Conditions for an energy difference from 2-RDM bounds: one C=O bond and one C–C σ bond of methyl vinyl ketone with the three bonds at C3 in one plane

Methyl vinyl ketone (C₄H₆O, SMILES C=CC(C)=O, with its heavy atoms numbered from the left), with the three bonds at C3 in one plane. Bond lengths in Å: C2–C3 1.48; C3–O 1.21. We keep 6 electrons in 6 localized RHF/6-31G orbitals, and freeze the other 32. Filled in the mean field: 1 = σ(C3–O), 2 = σ(C2–C3), 3 = π(C3–O). Empty: 4 = π*(C3–O), 5 = σ*(C2–C3), 6 = σ*(C3–O).

H = Σ h_pq E_pq + ½ Σ (pq|rs)(E_pq E_rs − δ_qr E_ps), where E_pq = a_p†a_q + b_p†b_q, and a and b annihilate up and down electrons. Our bounds are for this finite model, defined by these rounded integrals, with h_pq = h_qp, (pq|rs) = (qp|rs) = (rs|pq) and all others zero. Repulsion integrals under 10 were replaced by their mean field. All energies are in millihartree.
h11 = −4134, h22 = −3021, h33 = −2952, h44 = −2604, h55 = −2040, h66 = −2468, h12 = −118, h15 = 29, h16 = 112, h25 = 336, h26 = −98, h34 = 69, h56 = 73
(11|11) = 902, (11|22) = 411, (11|33) = 627, (11|44) = 573, (11|55) = 436, (11|66) = 768, (22|22) = 715, (22|33) = 349, (22|44) = 450, (22|55) = 650, (22|66) = 436, (33|33) = 577, (33|44) = 511, (33|55) = 361, (33|66) = 574, (44|44) = 553, (44|55) = 458, (44|66) = 565, (55|55) = 642, (55|66) = 457, (66|66) = 714
(12|12) = 10, (13|13) = 73, (14|14) = 27, (15|15) = 14, (16|16) = 178, (23|23) = 11, (24|24) = 27, (25|25) = 154, (26|26) = 21, (34|34) = 153, (36|36) = 32, (45|45) = 27, (46|46) = 43, (56|56) = 27
(11|15) = 15, (11|16) = −95, (11|25) = −104, (11|26) = 38, (11|34) = −69, (22|12) = 12, (22|15) = −22, (22|16) = 76, (22|26) = −13, (22|34) = 93, (22|56) = −13, (33|16) = −84, (33|25) = −70, (33|26) = 24, (33|34) = −102, (44|25) = −100, (44|26) = 11, (44|34) = 11, (55|15) = −15, (55|16) = 74, (55|26) = −12, (55|34) = 84, (66|15) = 12, (66|16) = −55, (66|25) = −110, (66|26) = 25, (66|34) = −38
(12|15) = −10, (12|16) = 13, (12|26) = 11, (12|56) = −13, (13|24) = 15, (13|36) = −10, (13|45) = −12, (13|46) = 48, (14|24) = 10, (14|36) = 28, (15|26) = −10, (15|56) = 16, (16|25) = −33, (16|26) = −11, (16|34) = 126, (23|24) = 16, (23|45) = −16, (24|35) = −14, (24|45) = −25, (24|46) = 15, (25|34) = −32, (25|56) = −13, (26|34) = −12, (26|56) = −19, (35|45) = 13, (45|46) = −12

Let Δ be the energy of the lowest triplet with 6 electrons less that of the lowest singlet with 6, which is a spin gap within these orbitals. The difference of two lower bounds only estimates Δ. A rigorous window takes each lower bound against the other state's upper bound, so its width is the sum of the two gaps. Which conditions narrow it? The variational 2-RDM (two-electron reduced density matrix) lower bound, or bootstrap, is a semidefinite program. Its unknowns are the one- and two-body moments (expectation values), and it minimizes ⟨H⟩ under conditions that the true state meets. The moments that it finds, the minimizer, need not be those of any state. They can be taken real, and averaged over spin rotations and the changes of orbitals' signs that leave H unchanged. For an open shell, averaging over rotations makes the program smaller but the bound weaker. We start with the sum rules ⟨N⟩ = 6, ⟨E_pq N⟩ = 6⟨E_pq⟩ and ⟨S²⟩ = 0 for the singlet, or ⟨N⟩ = 6, ⟨E_pq N⟩ = 6⟨E_pq⟩ and ⟨S²⟩ = 2 for the triplet, and with ⟨O†O⟩ ≥ 0 for every O that removes two electrons (the P condition), adds two (Q) or moves one (G). At each step we try further conditions, going on to larger ones, up to a limit, if none gains much. We shortlist them by their results, and from that list keep for both states the cheapest that narrows the window at least half as much as the best. Where a cost differs between the states we give the larger.

For orbital 1, say, α1 = a1†a1, β1 = b1†b1, α1′ = 1 − α1, n1 = E11, m1 = 2 − n1, q1 = n1 − 1, S1 is its spin, and z1, s1 and d1 project on zero, single and double occupation. Numbers are computed in floating point unless they are called proved. Proved bounds are rounded outwards. Unproved energies and gains can be off by 1 in their last digit, as we round them so that they add up. Working uses the printed numbers, an expectation value given without working uses the unrounded moments, and a 0 may be a small number rounded.

The upper bounds come from trial states. Their main configurations are given as the number of electrons in each orbital, with their weights rounded down.
With 6 electrons, the lowest singlet eigenvector is at −12729.561, with 222000 95.5%, 220200 2.3%, 121101 0.78%, 202020 0.53%, 221100 0.30%, 022002 0.26%.
With 6 electrons, the lowest triplet eigenvector is at −12442.882, with 221100 98.0%, 201120 0.56%, 121101 0.36%, 021102 0.28%, 122001 0.22%, 211110 0.14%.
They put Δ at 286.679.

Step 1. P, Q and G leave gaps of 4.809 and 13.586. So the difference of the two lower bounds has an error of −8.777, and the window on Δ has width 18.395.

We look at the singlet. We show a few of the moments, rounded, in units of 10⁻⁴. We mostly pick ones that differ a lot from the trial state's, or that a test below depends on.
moment | meaning | trial state | minimizer
d5 | σ*(C2–C3) doubly occupied | 56 | 74
m2m3 | holes in σ(C2–C3) times holes in π(C3–O) | 22 | 98
m2n4 | holes in σ(C2–C3) times electrons in π*(C3–O) | 29 | 103
n4n5 | electrons in π*(C3–O) times electrons in σ*(C2–C3) | 19 | 83
S1·S5 | spin correlation of σ(C3–O) and σ*(C2–C3) | 1 | 2
E52² | a pair from σ(C2–C3) to σ*(C2–C3) | −1483 | −1612
E61E43 | electrons from σ(C3–O) to σ*(C3–O) and from π(C3–O) to π*(C3–O) | −1616 | −1680
Against the trial state, the minimizer changes the terms of H that move no electrons by +6.19. Among the others, it saves most on moving a pair from σ(C2–C3) to σ*(C2–C3) (−1.98), then two electrons from σ(C3–O) and π(C3–O) to π*(C3–O) and σ*(C3–O) (−1.87), then a pair from π(C3–O) to π*(C3–O) (−1.63).
With K = n4 + n5 + n6 electrons excited, ⟨K(K − 1)⟩/⟨K⟩ would be 1 for double excitations alone. It is 1.01 in the trial state and 1.30 in the minimizer, whose excitations come in larger bunches.

To find the numbered tests, we scan thousands of simple inequalities at the minimizer, and pick a few that it breaks, favouring short ones with a large estimated gain.

(1) W = S4·S5 − S1·S5 vanishes unless σ*(C2–C3) has an unpaired electron. If only orbital 4 has one too, W ≥ −¾, and if only 1 has, W ≥ −¼. If both have, W is 0 in the quartet and ±½√3 in the doublets. So, rounding down, W ≥ −⅞ s5.
⟨⅞ s5 + S4·S5 − S1·S5⟩ = ⅞(3) + (−9) − 2 ≈ −8.4, which is impossible. The trial state gives 3.9.

We look at the triplet. The unit is now 10⁻³.
moment | meaning | trial state | minimizer
d5 | σ*(C2–C3) doubly occupied | 6 | 13
q4 | excess electrons in π*(C3–O) | −3 | −53
s4 | π*(C3–O) singly occupied | 996 | 945
S3·S5 | spin correlation of π(C3–O) and σ*(C2–C3) | 0 | 7
E52² | a pair from σ(C2–C3) to σ*(C2–C3) | −150 | −223
Against the trial state, the minimizer changes the terms of H that move no electrons by +16.17. Among the others, it saves most on moving a pair from σ(C2–C3) to σ*(C2–C3) (−11.18), then a pair from σ(C3–O) to σ*(C3–O) (−8.13), then two electrons from σ(C3–O) and π(C3–O) to π*(C3–O) and σ*(C3–O) (−5.18).

(2) The spin of π(C3–O) can couple to σ*(C2–C3) only while that holds one electron, and S3·S5 is −¾ in a singlet and ¼ in a triplet. So S3·S5 ≤ ¼ s5.
⟨¼ s5 − S3·S5⟩ = ¼(6) − 7 = −5.5, which is impossible. The trial state gives 0.8.

(3) W = S2·S5 − 3 S3·S5 vanishes unless σ*(C2–C3) has an unpaired electron. If only orbital 2 has one too, W ≥ −¾, and if only 3 has, W ≥ −¾. If both have, W is −½ in the quartet and ½ ± ½√13 in the doublets. So, rounding down, W ≥ −(11/8) s5.
⟨(11/8) s5 + S2·S5 − 3 S3·S5⟩ = (11/8)(6) + 1 − 3(7) = −11.75, which is impossible. The trial state gives 4.5.

Erdahl's T1 condition is ⟨O†O + OO†⟩ ≥ 0 for any sum O of products of three annihilators. The three-body terms cancel. T2 is like T1, but for products of a creator followed by two annihilators. Braces limit O to some orbitals. Three sets in braces give the orbitals for each of O's three factors. Doublet or quartet limits O to that spin. We can ask that a few orbitals have a positive reduced density matrix, with only the electron numbers and spins that the other orbitals can complete. Its higher moments are new unknowns, shared with any other condition on those orbitals.
A condition's cost is its number of Lagrange multipliers: one for an equation or inequality, and r(r + 1)/2 for each spin block with r rows, which makes 2034 for P, Q and G. Its gain is the rise in the bound when we add it and solve again.
To search for good orbitals for a type of condition, we estimate the gains of many choices for one state, solve with up to three of the most promising, and list the best for that state. Other candidates may just take the orbitals of a numbered test. In all we solve with 14 conditions, and list 9.
condition | cost | singlet's gain | triplet's gain | error | width
(2) alone | 1 | 0.000 | 1.334 | −7.443 | 17.061
density matrix of {3,5} | 15 | 0.000 | 1.334 | −7.443 | 17.061
(2) for every choice of orbitals | 30 | 0.115 | 2.850 | −6.042 | 15.430
T1 on {2,4,5} | 37 | 0.313 | 2.147 | −6.943 | 15.935
density matrix of {2,3,5} | 105 | 0.797 | 2.521 | −7.053 | 15.077
(1) for every choice of orbitals | 120 | 0.161 | 0.017 | −8.921 | 18.217
(3) for every choice of orbitals | 120 | 0.156 | 0.722 | −8.211 | 17.517
doublet T2 on {3,4}†{2,5}{2,5,6} | 136 | 0.790 | 4.591 | −4.976 | 13.014
T2 on {2,5}†{2,5}{3,4} | 172 | 1.387 | 3.244 | −6.920 | 13.764
We keep (2) for every choice of orbitals, and the gaps become 4.694 and 10.736.

Step 2. The triplet has the larger gap. The unit is now 10⁻⁴.
moment | meaning | trial state | minimizer
q3 | excess electrons in π(C3–O) | 28 | 345
q4 | excess electrons in π*(C3–O) | −26 | −345
m1n6 | holes in σ(C3–O) times electrons in σ*(C3–O) | 183 | 318
S3·S6 | spin correlation of π(C3–O) and σ*(C3–O) | 6 | 24
E61² | a pair from σ(C3–O) to σ*(C3–O) | −1071 | −1403

The negative eigenvalues of the whole T1 matrix, over spin orbitals, add up to −914 in those units, with most weight on products of the orbitals 245 (13%), 136 (10%), 126 (8%) and 235 (8%). Those of T2 add up to −2849, led by 4†25 (4%), 5†45 (4%), 2†24 (3%) and 4†16 (3%).

(4) X = q3 + n6 − m1, the electrons in σ(C3–O), π(C3–O) and σ*(C3–O) less 3, takes integer values, so X² ≥ X.
⟨X⟩ = ⟨q3 + n6 − m1⟩ = 345 + 224 − 186 = 383
⟨X²⟩ = ⟨1 + m1 + n6 + 2 z1 − s3 + 2 d6 − 2 m1q3 − 2 m1n6 + 2 q3n6⟩ = 10000 + 186 + 224 + 2(57) − 9643 + 2(64) − 2(36) − 2(318) + 2(15) = 331
⟨½X(X − 1)⟩ = ½(331) − ½(383) = −26, which is impossible. The trial state gives 6.8.

(5) This tests the amplitude for moving two electrons from σ(C3–O) and π*(C3–O) to π(C3–O) and σ*(C3–O) with the T1 operators u = a1b3a6, v = a1a3b6 and w = a1b1a4, writing (u,v) for ⟨u†v + vu†⟩.
(u,u) = ⟨α1β3α6 + α1′β3′α6′⟩ = ⟨α1′ − α1′β3 − α1′α6 + β3α6⟩ = 93 − 61 − 90 + 52 = −6, which is already impossible
(v,v) = ⟨α1α3β6 + α1′α3′β6′⟩ = ⟨α1′ − α1′α3 − α1′β6 + α3β6⟩ = 93 − 50 − 69 + 52 = 26
(w,w) = ⟨α1β1α4 + α1′β1′α4′⟩ = ⟨α4 + α1′β1′ − α1′α4 − β1′α4⟩ = 4827 + 57 − 32 − 44 = 4808
(u,v) = ⟨−a3†b6†b3a6⟩ = 16
(u,w) = ⟨a6†b3†b1a4⟩ = −223
(v,w) = ⟨−a3†b6†b1a4⟩ = 105
For O = 20u − 8v + w, (O,O) = 400(−6) + 64(26) + 4808 − 320(16) + 40(−223) − 16(105) = −11648, which is impossible. The trial state gives 2183.

We solve with 16 conditions, and list 8.
condition | cost | singlet's gain | triplet's gain | error | width
(4) for every choice of orbitals | 20 | 0.000 | 0.180 | −5.862 | 15.250
T1 on {1}{1,3}{4,6} | 24 | 0.070 | 1.448 | −4.664 | 13.912
T1 on {1,3,6} | 37 | 0.076 | 0.827 | −5.291 | 14.527
density matrix of {2,3,5} | 105 | 0.722 | 0.426 | −6.338 | 14.282
density matrix of {1,3,6} | 105 | 0.147 | 0.999 | −5.190 | 14.284
doublet T1 on {1,6}{3,4}{1,5,6} | 136 | 0.200 | 2.821 | −3.421 | 12.409
T2 on {3,4}†{1,6}{1,5,6} | 157 | 0.025 | 2.627 | −3.440 | 12.778
doublet T2 on {2,3,4}†{6}{1,2,4} | 171 | 0.121 | 1.705 | −4.458 | 13.604
We keep T1 on {1}{1,3}{4,6}, and the gaps become 4.624 and 9.288.

Step 3. The triplet has the larger gap. The unit is now 10⁻⁵.
moment | meaning | trial state | minimizer
q3 | excess electrons in π(C3–O) | 283 | 3228
q4 | excess electrons in π*(C3–O) | −263 | −3242
z1 | σ(C3–O) empty | 291 | 466
m1n6 | holes in σ(C3–O) times electrons in σ*(C3–O) | 1835 | 2829
E52² | a pair from σ(C2–C3) to σ*(C2–C3) | −15008 | −18656

(6) X = n6 − m1, the electrons in σ(C3–O) and σ*(C3–O) less 2, takes integer values, so X² ≥ X.
⟨X⟩ = ⟨n6 − m1⟩ = 2084 − 1706 = 378
⟨X²⟩ = ⟨m1 + n6 + 2 z1 + 2 d6 − 2 m1n6⟩ = 1706 + 2084 + 2(466) + 2(560) − 2(2829) = 184
⟨½X(X − 1)⟩ = ½(184) − ½(378) = −97, which is impossible. The trial state gives 28.1. Mixing in 97/125.1 ≈ 78% of the trial state would repair it, so alone it can close at most that much of the gap.

(7) This tests the amplitude for moving a pair from π(C3–O) to σ*(C3–O) with the T1 operators u = a1a6b6 and v = a1a3b3.
(u,u) = ⟨α1α6β6 + α1′α6′β6′⟩ = ⟨α1′ − α1′α6 − α1′β6 + α6β6⟩ = 853 − 795 − 619 + 560 = −1, which is already impossible
(v,v) = ⟨α1α3β3 + α1′α3′β3′⟩ = ⟨α1′ − α1′α3 − α1′β3 + α3β3⟩ = 853 − 470 − 476 + 3285 = 3192
(u,v) = ⟨a6†b6†b3a3⟩ = −604
For O = 8u + v, (O,O) = 64(−1) + 3192 + 16(−604) = −6536, which is impossible. The trial state gives 1507.

We solve with 29 conditions, and list 11. From a long list like this one we also drop some at random, but never the best of all for that state.
condition | cost | singlet's gain | triplet's gain | error | width
(6) alone | 1 | 0.000 | 0.105 | −4.559 | 13.807
density matrix of {1,2,6} | 105 | 0.304 | 0.766 | −4.202 | 12.842
(7) for every choice of orbitals | 120 | 0.000 | 0.178 | −4.486 | 13.734
doublet T2 on {2,5}†{2,5}{3,4} | 136 | 0.984 | 0.918 | −4.730 | 12.010
T2 on {2,3,4,5}†{1}{2,6} | 172 | 0.019 | 1.126 | −3.557 | 12.767
T1 on {1,2,5,6} | 220 | 1.010 | 1.831 | −3.843 | 11.071
T2 on {2,3,4,5,6}†{1}{1,2,6} | 380 | 0.038 | 1.659 | −3.043 | 12.215
T1 on {3,6}{1,2,3}{3,4,5} | 513 | 0.934 | 1.956 | −3.642 | 11.022
density matrix of {1,2,5,6} | 860 | 1.993 | 2.507 | −4.150 | 9.412
T1 on {2,3,4,5,6} | 875 | 2.109 | 3.214 | −3.559 | 8.589
quartet T2 on {1,2,4,5,6}†{1,3,5,6}{2,3,5,6} | 1275 | 1.775 | 0.002 | −6.437 | 12.135
We keep T1 on {1,2,5,6}, and the gaps become 3.614 and 7.457.

Step 4. The triplet has the larger gap. The unit is now 10⁻⁴.
moment | meaning | trial state | minimizer
q4 | excess electrons in π*(C3–O) | −26 | −219
s4 | π*(C3–O) singly occupied | 9960 | 9767
m1n6 | holes in σ(C3–O) times electrons in σ*(C3–O) | 183 | 258
S4·S6 | spin correlation of π*(C3–O) and σ*(C3–O) | 5 | 23
E52² | a pair from σ(C2–C3) to σ*(C2–C3) | −1501 | −1778

(8) This tests the amplitude for moving two electrons from σ(C3–O) and π*(C3–O) to π(C3–O) and σ*(C3–O) with the T1 operators u = a1b4a6, v = a1a4b6 and w = a3a6b6.
(u,u) = ⟨α1β4α6 + α1′β4′α6′⟩ = ⟨α1′ − α1′β4 − α1′α6 + β4α6⟩ = 81 − 42 − 71 + 37 = 5
(v,v) = ⟨α1α4β6 + α1′α4′β6′⟩ = ⟨α1′ − α1′α4 − α1′β6 + α4β6⟩ = 81 − 34 − 58 + 37 = 26
(w,w) = ⟨α3α6β6 + α3′α6′β6′⟩ = ⟨1 − α3 − α6 − β6 + α3α6 + α3β6 + α6β6⟩ = 10000 − 5105 − 96 − 96 + 53 + 49 + 50 = 4855
(u,v) = ⟨−a4†b6†b4a6⟩ = 15
(u,w) = ⟨−a3†b6†b4a1⟩ = 199
(v,w) = ⟨a3†a6†a4a1⟩ = −103
For O = 19u − 10v − w, (O,O) = 361(5) + 100(26) + 4855 − 380(15) − 38(199) + 20(−103) = −6062, which is impossible. The trial state gives 2836. So alone it can close at most 6062/8898 ≈ 68% of the gap.

We solve with 12 conditions, and list 7.
condition | cost | singlet's gain | triplet's gain | error | width
(8) alone | 1 | 0.000 | 0.383 | −3.460 | 10.688
(8) with any coefficients | 6 | 0.071 | 0.390 | −3.524 | 10.610
doublet T1 on {2,5}{3,4}{2,5,6} | 136 | 1.059 | 2.398 | −2.504 | 7.614
doublet T2 on {1,2,5}†{2,5}{3,4} | 300 | 0.822 | 1.235 | −3.430 | 9.014
density matrix of {2,4,5,6} | 860 | 0.992 | 2.565 | −2.270 | 7.514
T1 on {2,3,4,5,6} | 875 | 1.453 | 2.631 | −2.665 | 6.987
quartet T2 on {1,2,3,4,5}†{2,4,5,6}{3,4,5,6} | 1275 | 1.663 | 0.000 | −5.506 | 9.408
We keep doublet T1 on {2,5}{3,4}{2,5,6}, and the gaps become 2.555 and 5.059.

Step 5. The triplet has the larger gap.
moment | meaning | trial state | minimizer
q3 | excess electrons in π(C3–O) | 28 | 118
q4 | excess electrons in π*(C3–O) | −26 | −118
q4n5 | excess electrons in π*(C3–O) times electrons in σ*(C2–C3) | −8 | 47
E61² | a pair from σ(C3–O) to σ*(C3–O) | −1071 | −1276
E41E63 | electrons from σ(C3–O) to π*(C3–O) and from π(C3–O) to σ*(C3–O) | −216 | −432

(9) An orbital that is empty or doubly occupied acts as a spin ½ (Anderson's pseudospin), which adding a pair flips. W = ¼[(n4 − 1)(n5 − 1) − (E45² + E54²)] is a product of the pseudospins of π*(C3–O) and σ*(C2–C3). It is ¼ or −¾ if neither is singly occupied, and otherwise 0. So W ≤ ¼(1 − s4).
⟨¼(1 − s4) − W⟩ = ⟨¼ + ¼ q4 − ¼ s4 − ¼ q4n5 + ½ E54²⟩ = 2500 + ¼(−118) − ¼(9878) − ¼(47) + ½(−1) = −11.25, which is impossible. The trial state gives 5.5. So alone it can close at most 11.25/16.75 ≈ 67% of the gap.

We solve with 12 conditions, and list 6.
condition | cost | singlet's gain | triplet's gain | error | width
(9) alone | 1 | 0.000 | 0.023 | −2.481 | 7.591
density matrix of {4,5} | 15 | 0.018 | 0.023 | −2.499 | 7.573
T1 on {1,3,4,6} | 220 | 0.288 | 0.966 | −1.826 | 6.360
density matrix of {1,3,4,6} | 860 | 0.625 | 1.524 | −1.605 | 5.465
doublet T2 on {1,2,3,4}†{1,6}{1,2,3,6} | 1176 | 0.432 | 1.291 | −1.645 | 5.891
doublet T1 on {1,2,3}{1,4,6}{3,4,5,6} | 1225 | 1.017 | 2.256 | −1.265 | 4.341
We keep the density matrix of {1,3,4,6}, and the gaps become 1.930 and 3.535.

Step 6. The triplet has the larger gap.
moment | meaning | trial state | minimizer
q3 | excess electrons in π(C3–O) | 28 | 77
q4 | excess electrons in π*(C3–O) | −26 | −77
q3q4 | excess electrons in π(C3–O) times excess electrons in π*(C3–O) | −38 | −85
E61² | a pair from σ(C3–O) to σ*(C3–O) | −1071 | −1192
E41E32 | electrons from σ(C3–O) to π*(C3–O) and from σ(C2–C3) to π(C3–O) | 99 | 516

(10) This tests the amplitude for moving two electrons from σ(C3–O) and σ(C2–C3) to π(C3–O) and π*(C3–O) with the T1 operators u = a3a4b4 and v = a1a2b4.
(u,u) = ⟨α3α4β4 + α3′α4′β4′⟩ = ⟨1 − α3 − α4 − β4 + α3α4 + α3β4 + α4β4⟩ = 10000 − 5038 − 4962 − 4962 + 3304 + 1653 + 6 = 1
(v,v) = ⟨α1α2β4 + α1′α2′β4′⟩ = ⟨β4 + α1′α2′ − α1′β4 − α2′β4⟩ = 4962 + 17 − 29 − 47 = 4903
(u,v) = ⟨a3†a4†a2a1⟩ = −172
For O = 20u + v, (O,O) = 400(1) + 4903 + 40(−172) = −1577, which is impossible. The trial state gives 4011. So alone it can close at most 1577/5588 ≈ 28% of the gap.

We solve with 17 conditions, and list 8.
condition | cost | singlet's gain | triplet's gain | error | width
(10) alone | 1 | 0.000 | 0.047 | −1.558 | 5.418
density matrix of {3,4,5} | 105 | 0.017 | 0.175 | −1.447 | 5.273
density matrix of {1,2,3,4} | 860 | 0.445 | 1.207 | −0.843 | 3.813
T1 on {1,2,3,4,5} | 875 | 0.264 | 0.988 | −0.881 | 4.213
doublet T2 on {1,3,4}†{2,5}{1,2,3,5,6} | 1176 | 0.009 | 0.783 | −0.831 | 4.673
doublet T1 on {1,2,3}{3,4,6}{1,2,3,4,5} | 1275 | 0.652 | 1.401 | −0.856 | 3.412
T2 on {1,4,5,6}†{3,4}{1,2,3,4,6} | 2486 | 0.124 | 0.839 | −0.890 | 4.502
all of T1 | 2695 | 1.162 | 2.064 | −0.703 | 2.239
We keep the density matrix of {1,2,3,4}, and the gaps become 1.485 and 2.328.

T2′ extends T2 by letting each of its two squares add its own single annihilators, on any of the same orbitals, to O.
For comparison, P, Q and G would leave 0.800 and 2.176 with all of T1 at a cost of 2695, or 0.086 and 1.027 with all of T2′ at a cost of 30201.

For the member of the multiplet with Sz = S, which S₊ annihilates, instead of the average over rotations, P, Q and G alone would cost 5772 and leave an energy gap of 1.160 for the triplet.

For the conditions that we kept, the Lagrange multipliers write H as a constant plus terms with nonnegative expectation values (a sum-of-squares certificate, too long to print). Rounding them and the trial states, checking in exact arithmetic and rounding the result outwards proves −12731.046 ≤ E(singlet) ≤ −12729.560 and −12445.211 ≤ E(triplet) ≤ −12442.882.
So 284.349 ≤ Δ ≤ 288.164.